Casimir bounds for Cr₁₂ as an icosahedron

All 12 sites are Cr³⁺ (s = 3/2). H = Σ J Sᵢ·Sⱼ over 30 bonds (model values, cm⁻¹):
J = 20 on 1–2, 1–3, 1–6, 1–10, 1–12
J = 8 on the path 2–3–…–12, 2–4, 2–9, 2–10, 3–5, 3–6, 4–8, 4–9, 5–7, 5–8, 6–12, 7–11, 7–12, 8–11, 9–11, 10–12
Bound E₀, the lowest of its 1.7×10⁷ energies, by splitting H into solvable pieces.

Bounds are rounded outwards (lower ones down, upper ones up). Gaps, the slack and its shares come from the printed numbers.

If H is a sum of pieces, E₀ is at least the sum of their lowest eigenvalues. S(A) sums the spins on the sites A, so S(A)² = Σ s(s+1) + 2Σ Sᵢ·Sⱼ. Two such spins of sizes a and b, coupled to c (written a ⊗ b → c), have S(A)·S(B) = [c(c+1) − a(a+1) − b(b+1)]/2. Images are under the 10 symmetries generated by (3 10)(4 9)(5 11)(6 12) and (2 3)(5 9)(6 10)(7 11).

Minimizing each bond, E₀ ≥ −5×20×(3/2)×(3/2 + 1) − 25×8×(3/2)×(3/2 + 1) = −1125. That would need S₁·S(2,3,6,10,12) = −5×3.75 = −18.75, below its minimum −12.75.

A star is a site with some of its neighbours. A linear program shares the couplings among stars:
  16 S₁·S(2,3,6,10,12) ≥ −16×(3/2)×(15/2 + 1) = −204
  4 S₂·S(1,3,4,9,10) ≥ −4×(3/2)×(15/2 + 1) = −51 [5 images]
  4 S₄·S(2,3,5,8,9) ≥ −4×(3/2)×(15/2 + 1) = −51 [5 images]
  4 S₈·S(4,5,7,9,11) ≥ −4×(3/2)×(15/2 + 1) = −51
Pairs in several pieces get their full J: 16 + 4 = 20 on 1–2; 2×4 = 8 on 2–3, 2–4, 4–5, 4–8 (and pairs equivalent by symmetry). So E₀ ≥ −204 − 5×51 − 5×51 − 51 = −765. No weights do better: ⟨Sᵢ·Sⱼ⟩ = −2.55 on 1–2, 4–8; −2.85 on 2–3, 4–5; −2.25 on 2–4 (and images) obeys all such inequalities at this energy. But it makes S(1,2,3)² = 11.25 + 2×(−2×2.55 − 2.85) = −4.65, below its minimum 0.75.

Adding triangles:
  4 S₁·S(2,3,6,10,12) ≥ −4×(3/2)×(15/2 + 1) = −51
  8 S₈·S(4,5,7,9,11) ≥ −8×(3/2)×(15/2 + 1) = −102
  4 S(1,2,3)² ≥ 4×(1/2)×(3/2) = 3; likewise S(1,2,10)², S(1,3,6)², S(1,6,12)² and S(1,10,12)²
  4 S(2,4,9)² ≥ 4×(1/2)×(3/2) = 3; likewise S(3,4,5)², S(5,6,7)², S(7,11,12)² and S(9,10,11)²
Pairs in several pieces get their full J: 2×8 + 4 = 20 on 1–2 (and pairs equivalent by symmetry). Subtract the squares' s(s+1) terms, 120×3.75 = 450. So E₀ ≥ −51 − 102 + 5×3 + 5×3 − 450 = −573. Bicliques such as S(1,2)·S(3,10) gain nothing.

S(A)², S(B)² and S(A)·S(B) commute, so mixed pieces are solvable too, bonded or not:
  20 S₁·S(2,3,6,10,12) + 2.65 S(2,3,6,10,12)² is least at 3/2 ⊗ 11/2 → 4: 20×(−9.75) + 2.65×35.75 = −100.2625
  −0.6 S₂·S(3,5,6,11,12) + 0.2 S(3,5,6,11,12)² is least at 3/2 ⊗ 3/2 → 3: −0.6×2.25 + 0.2×3.75 = −0.6 [10 images]
  −S(2,3,4)·S(6,10,12) + 0.9 S(2,3,4)² + 0.15 S(6,10,12)² is least at 5/2 ⊗ 9/2 → 7: −11.25 + 0.9×8.75 + 0.15×24.75 = 0.3375 [5 images]
  3.5 S₄·S(2,3,5,8,9) + 0.65 S(2,3,5,8,9)² is least at 3/2 ⊗ 7/2 → 2: 3.5×(−6.75) + 0.65×15.75 = −13.3875 [5 images]
  −0.3 S₈·S(2,3,4,6,12) + 0.05 S(2,3,4,6,12)² is least at 3/2 ⊗ 9/2 → 6: −0.3×6.75 + 0.05×24.75 = −0.7875 [10 images]
  2.5 S₈·S(4,5,7,9,11) + 0.3 S(4,5,7,9,11)² is least at 3/2 ⊗ 11/2 → 4: 2.5×(−9.75) + 0.3×35.75 = −13.65
  −0.2 S(2,3)·S(6,12) + 0.05 S(2,3)² + 0.05 S(6,12)² is least at 3 ⊗ 3 → 6: −0.2×9 + 0.05×12 + 0.05×12 = −0.6 [5 images]
  −0.8 S(4,5)·S(7,11) + 0.3 S(4,5)² + 0.3 S(7,11)² is least at 3 ⊗ 3 → 6: −0.8×9 + 0.3×12 + 0.3×12 = 0 [5 images]
  −0.2 S₂·S₈ ≥ −0.2×(3/2)×(3/2) = −0.45; likewise S₃·S₈, S₆·S₈, S₈·S₁₀ and S₈·S₁₂
  −0.3 S₄·S₇ ≥ −0.3×(3/2)×(3/2) = −0.675; likewise S₄·S₁₁, S₅·S₉, S₅·S₁₁ and S₇·S₉
Pairs in several pieces get their full J: 5.3 + 1.8 + 1.3 + 4×0.4 + 2×0.3 + 8×0.1 − 0.2 − 2×0.6 − 2×1 = 8 on 2–3; 3.5 + 1.8 + 1.3 + 3×0.4 + 2×0.1 = 8 on 2–4; 1.3 + 2×0.4 + 0.1 − 2×0.6 − 1 = 0 on 2–5; 5.3 + 2×0.4 + 0.3 + 6×0.1 − 3×0.2 − 4×0.6 − 4×1 = 0 on 2–6; 2×0.4 + 2×0.1 − 1 = 0 on 2–7; 2×1.3 − 0.2 − 8×0.3 = 0 on 2–8; 2×3.5 + 3×0.6 − 0.8 = 8 on 4–5; 1.3 + 0.6 + 2×0.4 − 0.3 − 3×0.8 = 0 on 4–7; 3.5 + 2.5 + 2×1.3 − 2×0.3 = 8 on 4–8 (and pairs equivalent by symmetry). Subtract the squares' s(s+1) terms, 66.25×3.75 = 248.4375. So E₀ ≥ −100.2625 − 10×0.6 + 5×0.3375 − 5×13.3875 − 10×0.7875 − 13.65 − 5×0.6 − 5×0.45 − 5×0.675 − 248.4375 = −450.1.

Any state's mean energy bounds E₀ from above. A collinear state with 2, 3, 6, 8, 10, 12 down frustrates 2–3, 2–10, 3–6, 4–5, 4–9, 5–7, 6–12, 7–11, 9–11, 10–12 and gives −5×45 − 15×18 + 10×18 = −315. In a coupled state Sᵢ acts as gᵢS(A) (projection theorem), with g = 1 at first. Joining A to B adds the energy K times the product S(A)·S(B), where K = Σ J gᵢgⱼ over the bonds between them:
  Align S(1,4,7,11) to 6: g = 1/4, inner bonds 8×2.25 = 18.
  Align S(2,8,10) to 9/2: g = 1/3, inner bonds 8×2.25 = 18.
  Align S(3,6) to 3: g = 1/2, inner bonds 8×2.25 = 18.
  S(2,8,10) with S₉, 9/2 ⊗ 3/2 → 3: product (12 − 24.75 − 3.75)/2 = −8.25, K = 3×8×(1/3) = 8, energy −66; g scales by (24.75 − 8.25)/12 = 11/8 and −3/8.
  S(1,4,7,11) with S₁₂, 6 ⊗ 3/2 → 9/2: product (24.75 − 42 − 3.75)/2 = −10.5, K = 20×(1/4) + 2×8×(1/4) = 9, energy −94.5; g scales by (42 − 10.5)/24.75 = 14/11 and −3/11.
  S(1,4,7,11,12) with S₅, 9/2 ⊗ 3/2 → 6: product (42 − 24.75 − 3.75)/2 = 6.75, K = 2×8×(7/22) = 56/11, energy 378/11; g scales by (24.75 + 6.75)/42 = 3/4 and 1/4.
  S(1,4,5,7,11,12) with S(3,6), 6 ⊗ 3 → 3: product (12 − 42 − 12)/2 = −21, K = 2×20×(21/88)×(1/2) + 2×8×(21/88)×(1/2) + 2×8×(1/4)×(1/2) + 8×(−9/44)×(1/2) = 173/22, energy −3633/22; g scales by (42 − 21)/12 = 7/4 and −3/4.
  S(1,3…7,11,12) with S(2,8,9,10), 3 ⊗ 3 → 0: product (0 − 12 − 12)/2 = −12, K = 2×20×(147/352)×(11/24) + 8×(−3/8)×(11/24) + 5×8×(147/352)×(11/24) + 2×8×(−3/8)×(147/352) + 8×(7/16)×(11/24) + 8×(−63/176)×(11/24) = 3095/264, energy −3095/22.
So E₀ ≤ 3×18 − 66 − 94.5 + 378/11 − 3633/22 − 3095/22 = −8315/22, with S = 0.

method | certified E₀ | relative gap to −404.80
30 bonds | ≥ −1125.00 | 178%
+ 312 stars | ≥ −765.00 | 89%
+ 20 triangles | ≥ −573.00 | 42%
+ 30 bicliques | ≥ −573.00 | 42%
52 pieces as above | ≥ −450.10 | 11%
best mixed pieces found on pairs, ≤ 6 connected sites, stars or bicliques (0.1 s) | ≥ −445.62 | 10%
SDP, ⟨O†O⟩ ≥ 0 for O linear in the spins (12 moments, <0.1 s) | ≥ −551.21 | 36%
SDP, O quadratic (275 moments, 0.2 s) | ≥ −418.70 | 3.4%
collinear | ≤ −315.00 | 22%
coupled | ≤ −377.95 | 6.6%
matrix-product state (80 multiplets kept, S = 1, 3 s) | ≤ −404.80 | 0

Uncertified ⟨Sᵢ·Sⱼ⟩, averaged over images, in the matrix-product state (coupled state in brackets): −2.21 (−2.45) on 1–2, 1.23 (2.14) on 2–3, −2.10 (−2.56) on 2–4, 0.29 (2.06) on 4–5, −1.89 (−2.41) on 4–8. The last split's slack, −404.8 + 450.1 = 45.3, divides among its pieces by how far their means in that state (from unrounded correlations) exceed their minima:
piece | mean | minimum | share with images
3.5 S₄·S(2,3,5,8,9) + 0.65 S(2,3,5,8,9)² | −11.33 | −13.3875 | 23%
−S(2,3,4)·S(6,10,12) + 0.9 S(2,3,4)² + 0.15 S(6,10,12)² | 2.0 | 0.3375 | 18%
−0.6 S₂·S(3,5,6,11,12) + 0.2 S(3,5,6,11,12)² | 0.12 | −0.6 | 16%
−0.8 S(4,5)·S(7,11) + 0.3 S(4,5)² + 0.3 S(7,11)² | 1.33 | 0 | 15%
20 S₁·S(2,3,6,10,12) + 2.65 S(2,3,6,10,12)² | −94.0 | −100.2625 | 14%
−0.3 S₈·S(2,3,4,6,12) + 0.05 S(2,3,4,6,12)² | −0.54 | −0.7875 | 5%
−0.2 S(2,3)·S(6,12) + 0.05 S(2,3)² + 0.05 S(6,12)² | −0.27 | −0.6 | 4%
−0.3 S₄·S₇ | −0.41 | −0.675 | 3%
2.5 S₈·S(4,5,7,9,11) + 0.3 S(4,5,7,9,11)² | −13.09 | −13.65 | 1%
−0.2 S₂·S₈ | −0.37 | −0.45 | 1%